An electron in a plane with charges 6 and −1 at a separation of 0.06: finding a lower bound with a short, complete proof

An electron moves in the xz plane around two fixed point charges on the z axis: A, of charge 6, at z = −0.03, and B, of charge −1, at z = 0.03. Its distances are a from A and b from B. E is the ground-state energy. In atomic units, without the constant Coulomb energy between A and B,
  H = −∇²/2 + V, with V = 1/b − 6/a.
A large variational calculation gives E ≈ −57.1965 (computed), and the continuum starts at 0. The task is to prove a lower bound without a basis set.

Use the elliptic coordinates λ = 50(a + b)/3 and μ = 50(a − b)/3, and let p = λ² − μ², so that λ ≥ 1, −1 ≤ μ ≤ 1 and V = 700μ/(3p) − 500λ/(3p). The lowest state is unique and has no nodes, so it is a function of λ and μ. With Δ = ∇²,
  |∇λ|² = 10000(λ² − 1)/(9p), |∇μ|² = 10000(1 − μ²)/(9p), ∇λ·∇μ = 0, Δλ = 10000λ/(9p), Δμ = −10000μ/(9p).

The local energy of φ = exp(−S) is
  W = Hφ/φ = V + ΔS/2 − |∇S|²/2.
For any state ψ of this form, integration by parts gives ⟨ψ|H − W|ψ⟩ = ∫|∇ψ − ψ∇φ/φ|²/2 ≥ 0, so E ≥ inf W (Barta's inequality). Here S must be finite inside the region. It may have cusps, but no kink across a line, which would add a delta function to W. To be checked by hand, the proof must be short, so allow at most 15 terms in the numerator of W minus a constant, as one fraction in λ and μ. Limits are for ε → 0⁺. Proved bounds are rounded outwards.

A beam search adds simple terms to S one at a time, within that limit, with constants sized from the variational calculation. At each step it keeps up to three forms of S, judged by their gap to the computed E and the length of the numerator, and in all it tries about 110. The steps below retrace the winning form, and show in hindsight that all but the last fall short of the final bound. Each new term is compared with others that are picked afterwards, from those that do clearly worse, or from the best few of those that are too long for the search.

Start with S = αλ + βμ, for which
  W = −5000α²(λ² − 1)/(9p) − 5000β²(1 − μ²)/(9p) + 500(10α − 3)λ/(9p) + 100(21 − 50β)μ/(9p).
A search over simple configurations finds a few that bound inf W from above.
  At λ = 1/ε + 1, μ = −1 (far away, on the axis, on the side of A), W tends to W₁ = −5000α²/9.
  At λ = 1, μ = −0.5 (between A and B, 0.015 from A), W is W₂ = −5000β²/9 + 20000α/27 + 10000β/27 − 3400/9.
So inf W ≤ 2W₁/3 + W₂/3 = −10000α²/27 − 5000β²/27 + 20000α/81 + 10000β/81 − 3400/27 = −5200/81 − 10000(3α − 1)²/243 − 5000(3β − 1)²/243. Whatever the coefficients, that is at most −64.1.

Some candidates for a term γf, with all the coefficients optimized (computed):
  f | terms in the numerator | best γ | inf W
  ln(λ² + μ²) | 19 | 0.010 | −60.4
  ln(λ) | 7 | 0.019 | −61.3
  μ/(2 + λ) | 17 | 0.16 | −62.5
  μ⁴ | 10 | 0.0015 | −64.1
  λμ | 7 | no gain (meaning under about 1% of what is left to gain)
  μ³ | 8 | −0.0025 | −63.6
  μ⁶ | 11 | 0.00086 | −64.4
  λ² | 7 | no gain
The winning form has f = ln(λ), for which Δf = 10000/(9λ²p), so that S = αλ + βμ + γ ln(λ) and
  W = −5000γ(λ² − 1)/(9λ²p) + 5000γ/(9p) − 5000β²(1 − μ²)/(9p) + 500(10α − 3)λ/(9p) + 100(21 − 50β)μ/(9p) − 5000(γ/λ + α)²(λ² − 1)/(9p).
A search over simple configurations finds a few that bound inf W from above.
  At λ = 2, μ = −2/3 (0.040 from A), W is W₁ = −1875α²/4 − 1875αγ/4 − 3125β²/36 − 1875γ²/16 + 625α/2 + 625β/6 + 625γ/16 − 275/2.
  At λ = 1, μ = −1/3 (between A and B, 0.020 from A), W is W₂ = −5000β²/9 + 625α + 625β/3 + 625γ − 275.
  At λ = 13, μ = −1 (on the axis, 0.36 from A), W is W₃ = −5000α²/9 − 10000αγ/117 − 5000γ²/1521 + 8125α/189 + 625β/189 + 625γ/31941 − 100/7.
So inf W ≤ 63W₁/100 + 13W₂/100 + 6W₃/25 = −20575α²/48 − 197075αγ/624 − 18275β²/144 − 2421175γ²/32448 + 145375α/504 + 47125β/504 + 72136625γ/681408 − 7045/56, which is concave. Whatever the coefficients, that is at most −60.

Some candidates for a term δf, with all the coefficients optimized (computed):
  f | terms in the numerator | best δ | inf W
  μ⁴ | 12 | 0.0016 | −60.7
  λμ | 11 | no gain
  μ³ | 10 | −0.0027 | −60.3
  λμ² | 14 | 0.0047 | −60.1
  λ² | 9 | no gain
  ln(2 − μ²) | 19 | −0.0088 | −60.1
  μ² | 9 | 0.011 | −58.9
  ln(2 + μ) | 17 | −0.031 | −60.0
The winning form has f = μ², for which Δf = 20000(1 − 2μ²)/(9p), so that S = αλ + βμ + γ ln(λ) + δμ² and
  W = −5000γ(λ² − 1)/(9λ²p) + 10000δ(1 − μ²)/(9p) + 5000γ/(9p) + 500(10α − 3)λ/(9p) + 100(21 − 50β)μ/(9p) − 10000δμ²/(9p) − 5000(γ/λ + α)²(λ² − 1)/(9p) − 5000(1 − μ²)(β + 2δμ)²/(9p).
A search over simple configurations finds a few that bound inf W from above.
  At λ = 1, μ = 0 (between A and B, in the midplane), W is W₁ = −5000β²/9 + 5000α/9 + 5000γ/9 + 10000δ/9 − 500/3.
  At λ = 2, μ = 0 (in the midplane), W is W₂ = −1250α²/3 − 1250αγ/3 − 1250β²/9 − 625γ²/6 + 2500α/9 + 625γ/18 + 2500δ/9 − 250/3.
  At λ = 2, μ = −1 (on the axis, 0.030 from A), W is W₃ = −5000α²/9 − 5000αγ/9 − 1250γ²/9 + 10000α/27 + 5000β/27 + 1250γ/27 − 10000δ/27 − 1700/9.
  At λ = 1, μ = 1/3 (between A and B, 0.020 from B), W is W₄ = −5000β²/9 − 20000βδ/27 − 20000δ²/81 + 625α − 625β/3 + 625γ + 8750δ/9 − 100.
  At λ = 7, μ = −1 (on the axis, 0.18 from A), W is W₅ = −5000α²/9 − 10000αγ/63 − 5000γ²/441 + 4375α/54 + 625β/54 + 625γ/2646 − 625δ/27 − 175/6.
So inf W ≤ 11W₁/100 + 9W₂/100 + 9W₃/20 + W₄/25 + 31W₅/100 = −8275α²/18 − 42425αγ/126 − 575β²/6 − 800βδ/27 − 265975γ²/3528 − 800δ²/81 + 65425α/216 + 16975β/216 + 582875γ/5292 + 1325δ/108 − 991/8, which is concave. Whatever the coefficients, that is at most −57.86.

Some candidates for a term ηf, with all the coefficients optimized (computed):
  f | terms in the numerator | best η | inf W
  μ⁴ | 12 | −0.00080 | −58.63
  μ/λ | 15 | −0.0025 | −58.83
  1/λ | 11 | 0.012 | −58.17
  ln(5 + λ + μ) | 27 | 0.043 | −58.23
  λ/(5 + λ) | 29 | 0.085 | −58.02
  λ² | 11 | no gain
  1/λ² | 12 | 0.0035 | −58.33
The winning form has f = 1/λ, for which Δf = 10000(1/λ − 2/λ³)/(9p), so that S = αλ + βμ + γ ln(λ) + δμ² + η/λ and
  W = 10000η(λ² − 1)/(9λ³p) − 5000γ(λ² − 1)/(9λ²p) − 5000η/(9λp) + 10000δ(1 − μ²)/(9p) + 5000γ/(9p) + 500(10α − 3)λ/(9p) + 100(21 − 50β)μ/(9p) − 10000δμ²/(9p) − 5000(λ² − 1)(−η/λ² + γ/λ + α)²/(9p) − 5000(1 − μ²)(β + 2δμ)²/(9p).
A search over simple configurations finds a few that bound inf W from above.
  At λ = 1/ε + 1, μ = 2/3 (far away, on the side of B), W tends to W₁ = −5000α²/9.
  At λ = 2, μ = −1/3 (0.050 from A), W is W₂ = −3000α²/7 − 3000αγ/7 + 1500αη/7 − 8000β²/63 + 32000βδ/189 − 750γ²/7 + 750γη/7 − 32000δ²/567 − 375η²/14 + 2000α/7 + 1000β/21 + 250γ/7 + 2000δ/9 + 250η/7 − 740/7.
  At λ = 1, μ = 0 (between A and B, in the midplane), W is W₃ = −5000β²/9 + 5000α/9 + 5000γ/9 + 10000δ/9 − 5000η/9 − 500/3.
  At λ = 1, μ = 1/3 (between A and B, 0.020 from B), W is W₄ = −5000β²/9 − 20000βδ/27 − 20000δ²/81 + 625α − 625β/3 + 625γ + 8750δ/9 − 625η − 100.
  At λ = 2, μ = −1 (on the axis, 0.030 from A), W is W₅ = −5000α²/9 − 5000αγ/9 + 2500αη/9 − 1250γ²/9 + 1250γη/9 − 625η²/18 + 10000α/27 + 5000β/27 + 1250γ/27 − 10000δ/27 + 1250η/27 − 1700/9.
So inf W ≤ 817W₁/3500 + 4W₂/25 + 2W₃/25 + 3W₄/50 + 1633W₅/3500 = −28820α²/63 − 2950αγ/9 + 1475αη/9 − 2060β²/21 − 3280βδ/189 − 1475γ²/18 + 1475γη/18 − 13520δ²/567 − 1475η²/72 + 16225α/54 + 30815β/378 + 2950γ/27 + 1885δ/189 − 1475η/27 − 5597/45, which is concave. Whatever the coefficients, that is at most −57.99.

Some candidates for a term ζf, with all the coefficients optimized (computed):
  f | terms in the numerator | best ζ | inf W
  1/λ² | 13 | −0.0046 | −58.01
  μ³ | 13 | 0.0024 | −57.53
  μ⁴ | 14 | −0.00083 | −57.95
  μ⁵ | 16 | 0.00084 | −57.94
The winning form has f = μ³, for which Δf = 10000(2μ − 3μ³)/(3p), so that S = αλ + βμ + γ ln(λ) + δμ² + η/λ + ζμ³.
The optimum has α ≈ 0.322, β ≈ 0.410, γ ≈ 0.0235, δ ≈ 0.0157, η ≈ 0.0109 and ζ ≈ 0.00238. To leave room to round the coefficients, aim for E ≥ −57.57. No short proof of that is found, nor of E ≥ −57.7, so settle for E ≥ −57.8.

Round the coefficients to fractions one at a time, optimizing the rest again. Repeat with larger denominators, and keep the shortest proof found. With S = 0.322λ + 0.41μ + 0.023 ln(λ) + 0.015μ² + 0.01/λ + 0.002μ³,
  p(V + 57.8) = 289λ²/5 − 500λ/3 + 700μ/3 − 289μ²/5
  pΔS/2 = −100/(9λ³) + 115/(9λ²) + 50/(9λ) + 1610λ/9 + 50/3 − 1990μ/9 − 100μ²/3 − 10μ³
  p|∇S|²/2 = 5000(λ² − 1)(−1/(100λ²) + 23/(1000λ) + 161/500)²/9 + 5000(1 − μ²)(41/100 + 3μ/100 + 3μ²/500)²/9
The variables separate, as p(W + 57.8) = F + G with
  F = 1/(18λ⁴) − 341/(30λ³) + 5663/(600λ²) + 351/(25λ) + 21919/360 + 599λ/150 + 89λ²/450
  G = −1381/18 − 13μ/9 − 44μ²/45 + 52μ³/15 + 241μ⁴/75 + μ⁵/5 + μ⁶/50
Numerically, F is lowest near λ = 1.00, at 77.244, and G near μ = 0.38, at −77.154. As p > 0, it is enough to prove F ≥ 77.2 and G ≥ −77.2.
Clearing the denominators of F,
  N = 1800λ⁴(F − 77.2) = 100 − 20460λ + 16989λ² + 25272λ³ − 29365λ⁴ + 7188λ⁵ + 356λ⁶
Put λ = 1 + w, with w ≥ 0. Then
  N = 80 + 9950w − 6165w² − 13188w³ + 11915w⁴ + 9324w⁵ + 356w⁶
Rounding each coefficient down gives N ≥ 10Q, where
  Q = 8 + 990w − 620w² − 1400w³ + 1100w⁴ + 930w⁵ + 35w⁶
    Its terms come closest to cancelling near w = 0.79, so try simple squares, including some that are small there, and choose among them by linear programming:
    = 100w(2 − 3w²)² + 30w(4 − 5w)² + 100w²(2 − 3w)² + 8 + 110w + 180w² + 250w³ + 200w⁴ + 30w⁵ + 35w⁶
Clearing the denominators of G,
  M = 450(77.2 + G) = 215 − 650μ − 440μ² + 1560μ³ + 1446μ⁴ + 90μ⁵ + 9μ⁶
Put μ = 1 − 2v, with 0 ≤ v ≤ 1. Then
  M = 2230 − 18876v + 55804v² − 67392v³ + 32496v⁴ − 4608v⁵ + 576v⁶ = 78(5 − 21v + 16v²)² + 280(1 − 4v + 3v²)²(1 − v) + 524v²(1 − v)⁴ + 24v + 2v² + 144v⁴ + 8v⁵ + 52v⁶
In the final forms, every term is a product of squares and of factors that are nonnegative in the allowed ranges, so W ≥ −57.8 everywhere, and E ≥ −57.8.